How heavy must a charge −1/4 be to bind to a one-electron ion of nuclear charge 0.96?

In atomic units and in the continuum, two distinguishable particles around a fixed centre 3 have H = p₁²/2 + p₂²/(2m) − 0.96/r₁₃ − 0.24/r₂₃ + 1/(4r₁₂). Bound m*, the infimum of the masses m for which H has a level below its continuum.

Final and intermediate bounds are rounded outwards (lower ones down, upper ones up), with their coefficients rounded in the safe direction. Gaps come from the printed bounds.

1. Projection. For m ≤ 12 the threshold is −0.4608, and states with particle 1 outside e^(−0.96r) have at least −0.1152 − 0.0288m ≥ −0.4608. With P the projector on that orbital, 1/r₁₂ ≥ P/√(r² + 1.81²), where r = r₂₃, by Cauchy–Schwarz and ⟨r₁₃²⟩ = 625/192 ≤ 1.81². So nothing binds unless particle 2 binds in −W, with rW = (1/4)(0.96 − u/√(1 + u²)) and u = r/1.81. W is positive only for u < 24/7.

2. Hardy. Nothing binds if r²W ≤ 1/(8m). The slope of u²/√(1 + u²) is u(u² + 2)/(1 + u²)^(3/2), which rises until u = √2 and then stays above 1. The maximum of 0.96u − u²/√(1 + u²) lies at or below u = 0.71, since 0.71·2.5041/1.5041^(3/2) ≥ 0.96. There it equals u²/(1 + u²)^(3/2), which increases up to √2. So it's at most 0.71²/1.5041^(3/2) ≤ 0.274, and m* ≥ 1/(8·(1/4)·1.81·0.274) ≥ 1.008.

3. Bargmann. Binding needs 2m∫rW₊dr > 1. The integral is (1/4)·1.81·[0.96u − √(1 + u²)] between 0 and 24/7, or 0.3258, so m* ≥ 1/(2·0.3258) = 2500/1629 ≥ 1.534.

4. Glaser, Grosse, Martin and Thirring. Binding needs 6m²∫r³W₊²dr ≥ 1. Here ∫u(0.96 − u/√(1 + u²))₊²du = 0.9608·(24/7)² − 0.96·((24/7)·(25/7) − ln(7)) − ln(25/7) ≤ 0.135, so m* ≥ 1/((1/4)·1.81·√(6·0.135)) = 4000/1629 ≥ 2.455.

5. Binding at m = 4.8. The two atoms now lie at −0.4608 and −0.13824, and E is the bottom of H's spectrum. Any state's mean energy bounds E from above. Put r₁₂ = x + y, r₁₃ = x + z, r₂₃ = y + z, with volume r₁₂r₁₃r₂₃ dx dy dz. For the weight exp(−αx − βy − γz), let Π = αβγ. In units of 1/Π³, the overlap (the integral of 1) is 2(α + β + γ)(αβ + αγ + βγ) − 4Π, and the integral of 1/r₁₂ is 2α²β² + (α + β + γ)Π. By parts, ψ = e^(−F) has ⟨p²⟩ = ⟨∇²F⟩/2. Between two exponentials with exponents a, b and a′, b′ at a particle, its p² gives (a + b)(a′ + b′) − (ab′ + a′b)(1 − cos θ), with θ the angle there, and the integral of 1 − cos θ₁ is 4α²(β + γ). Take ψ = φ + χ/3, with φ = exp(r₁₂ − 4r₁₃ − 5r₂₃) and χ = exp(−4r₁₃ − r₂₃).
φ² has (α, β, γ) = (6, 8, 18), Π = 864 and overlap 2·32·300 − 4·864 = 15744. 1/r₁₂ gives 2·48² + 27648 = 32256, 1/r₁₃ gives 2·108² + 27648 = 50976 and 1/r₂₃ gives 2·144² + 27648 = 69120.
Then p₁² gives −32256 + 4·50976 = 171648 and p₂² gives −32256 + 5·69120 = 313344. The kinetic energy is (1/2)·171648 + (5/48)·313344 = 118464 and the net attraction is −(1/4)·32256 + 0.96·50976 + 0.24·69120 = 57461.76.
φχ has (α, β, γ) = (7, 5, 14), Π = 490 and overlap 2·26·203 − 4·490 = 8596. 1/r₁₂ gives 2·35² + 12740 = 15190, 1/r₁₃ gives 2·98² + 12740 = 31948 and 1/r₂₃ gives 2·70² + 12740 = 22540. The three 1 − cos θ give 3724, 2100 and 9408.
Then p₁² gives 12·8596 + 4·3724 = 118048 and p₂² gives 4·8596 + 2100 = 36484. The kinetic energy is (1/2)·118048 + (5/48)·36484 = 753893/12 and the net attraction is −(1/4)·15190 + 0.96·31948 + 0.24·22540 = 32282.18.
χ² has (α, β, γ) = (8, 2, 10), Π = 160 and overlap 2·20·116 − 4·160 = 4000. 1/r₁₂ gives 2·16² + 3200 = 3712, 1/r₁₃ gives 2·80² + 3200 = 16000 and 1/r₂₃ gives 2·20² + 3200 = 4000.
Then p₁² gives 4·16000 = 64000 and p₂² gives 4000. The kinetic energy is (1/2)·64000 + (5/48)·4000 = 97250/3 and the net attraction is −(1/4)·3712 + 0.96·16000 + 0.24·4000 = 15392.
Relative to φ², the other two have the weights (2/3)·(432/245)³ ≈ 3.654784 and (1/9)·(27/5)³ = 17.496. The sums are about 117144.5 for the norm, 915235.7 for the kinetic energy and 444744.6 for the attraction.
Multiplying the exponents by λ gives ⟨H⟩ ≤ 7.81288λ² − 3.79654λ. At λ ≈ 0.2430, E ≤ −3.79654²/(4·7.81288) ≤ −0.46121. That is below −0.4608.

Result: 2.455 ≤ m* ≤ 4.8. Relative to the mass at which the two atoms are degenerate, 16, the gaps are 23.7% (Hardy), 20.4% (Bargmann) and 14.7% (squared potential).

Second case. Two distinguishable particles around a fixed centre 3 have H = p₁²/2 + p₂²/(2m) − 0.96/r₁₃ − 0.32/r₂₃ + 1/(3r₁₂).

1. Projection. For m ≤ 27/4 the threshold is −0.4608, and states with particle 1 outside e^(−0.96r) have at least −0.1152 − 0.0512m ≥ −0.4608. With P the projector on that orbital, 1/r₁₂ ≥ P/√(r² + 1.81²), where r = r₂₃, by Cauchy–Schwarz and ⟨r₁₃²⟩ = 625/192 ≤ 1.81². So nothing binds unless particle 2 binds in −W, with rW = (1/3)(0.96 − u/√(1 + u²)) and u = r/1.81. W is positive only for u < 24/7.

2. Hardy. Nothing binds if r²W ≤ 1/(8m). The maximum of 0.96u − u²/√(1 + u²) lies at or below u = 0.71, since 0.71·2.5041/1.5041^(3/2) ≥ 0.96. There it equals u²/(1 + u²)^(3/2), which increases up to √2. So it's at most 0.71²/1.5041^(3/2) ≤ 0.274, and m* ≥ 1/(8·(1/3)·1.81·0.274) ≥ 0.756.

3. Bargmann. Binding needs 2m∫rW₊dr > 1. The integral is (1/3)·1.81·[0.96u − √(1 + u²)] between 0 and 24/7, or 0.4344, so m* ≥ 1/(2·0.4344) = 625/543 ≥ 1.151.

4. Glaser, Grosse, Martin and Thirring. Binding needs 6m²∫r³W₊²dr ≥ 1. Here ∫u(0.96 − u/√(1 + u²))₊²du = 0.9608·(24/7)² − 0.96·((24/7)·(25/7) − ln(7)) − ln(25/7) ≤ 0.135, so m* ≥ 1/((1/3)·1.81·√(6·0.135)) = 1000/543 ≥ 1.841.

5. Binding at m = 3.6. The two atoms now lie at −0.4608 and −0.18432, and E is the bottom of H's spectrum. Take ψ = φ + χ/4, with φ = exp(r₁₂ − 4r₁₃ − 5r₂₃) and χ = exp(−4r₁₃ − r₂₃).
φ² has (α, β, γ) = (6, 8, 18), Π = 864 and overlap 2·32·300 − 4·864 = 15744. 1/r₁₂ gives 2·48² + 27648 = 32256, 1/r₁₃ gives 2·108² + 27648 = 50976 and 1/r₂₃ gives 2·144² + 27648 = 69120.
Then p₁² gives −32256 + 4·50976 = 171648 and p₂² gives −32256 + 5·69120 = 313344. The kinetic energy is (1/2)·171648 + (5/36)·313344 = 129344 and the net attraction is −(1/3)·32256 + 0.96·50976 + 0.32·69120 = 60303.36.
φχ has (α, β, γ) = (7, 5, 14), Π = 490 and overlap 2·26·203 − 4·490 = 8596. 1/r₁₂ gives 2·35² + 12740 = 15190, 1/r₁₃ gives 2·98² + 12740 = 31948 and 1/r₂₃ gives 2·70² + 12740 = 22540. The three 1 − cos θ give 3724, 2100 and 9408.
Then p₁² gives 12·8596 + 4·3724 = 118048 and p₂² gives 4·8596 + 2100 = 36484. The kinetic energy is (1/2)·118048 + (5/36)·36484 = 576821/9 and the net attraction is −(1/3)·15190 + 0.96·31948 + 0.32·22540 = 2461466/75.
χ² has (α, β, γ) = (8, 2, 10), Π = 160 and overlap 2·20·116 − 4·160 = 4000. 1/r₁₂ gives 2·16² + 3200 = 3712, 1/r₁₃ gives 2·80² + 3200 = 16000 and 1/r₂₃ gives 2·20² + 3200 = 4000.
Then p₁² gives 4·16000 = 64000 and p₂² gives 4000. The kinetic energy is (1/2)·64000 + (5/36)·4000 = 293000/9 and the net attraction is −(1/3)·3712 + 0.96·16000 + 0.32·4000 = 46208/3.
Relative to φ², the other two have the weights (1/2)·(432/245)³ ≈ 2.741088 and (1/16)·(27/5)³ = 9.8415. The sums are about 78672.4 for the norm, 625419 for the kinetic energy and 301850 for the attraction.
Multiplying the exponents by λ gives ⟨H⟩ ≤ 7.94967λ² − 3.83679λ. At λ ≈ 0.2413, E ≤ −3.83679²/(4·7.94967) ≤ −0.46294. That is below −0.4608.

Result: 1.841 ≤ m* ≤ 3.6. Relative to the mass at which the two atoms are degenerate, 9, the gaps are 31.6% (Hardy), 27.2% (Bargmann) and 19.5% (squared potential).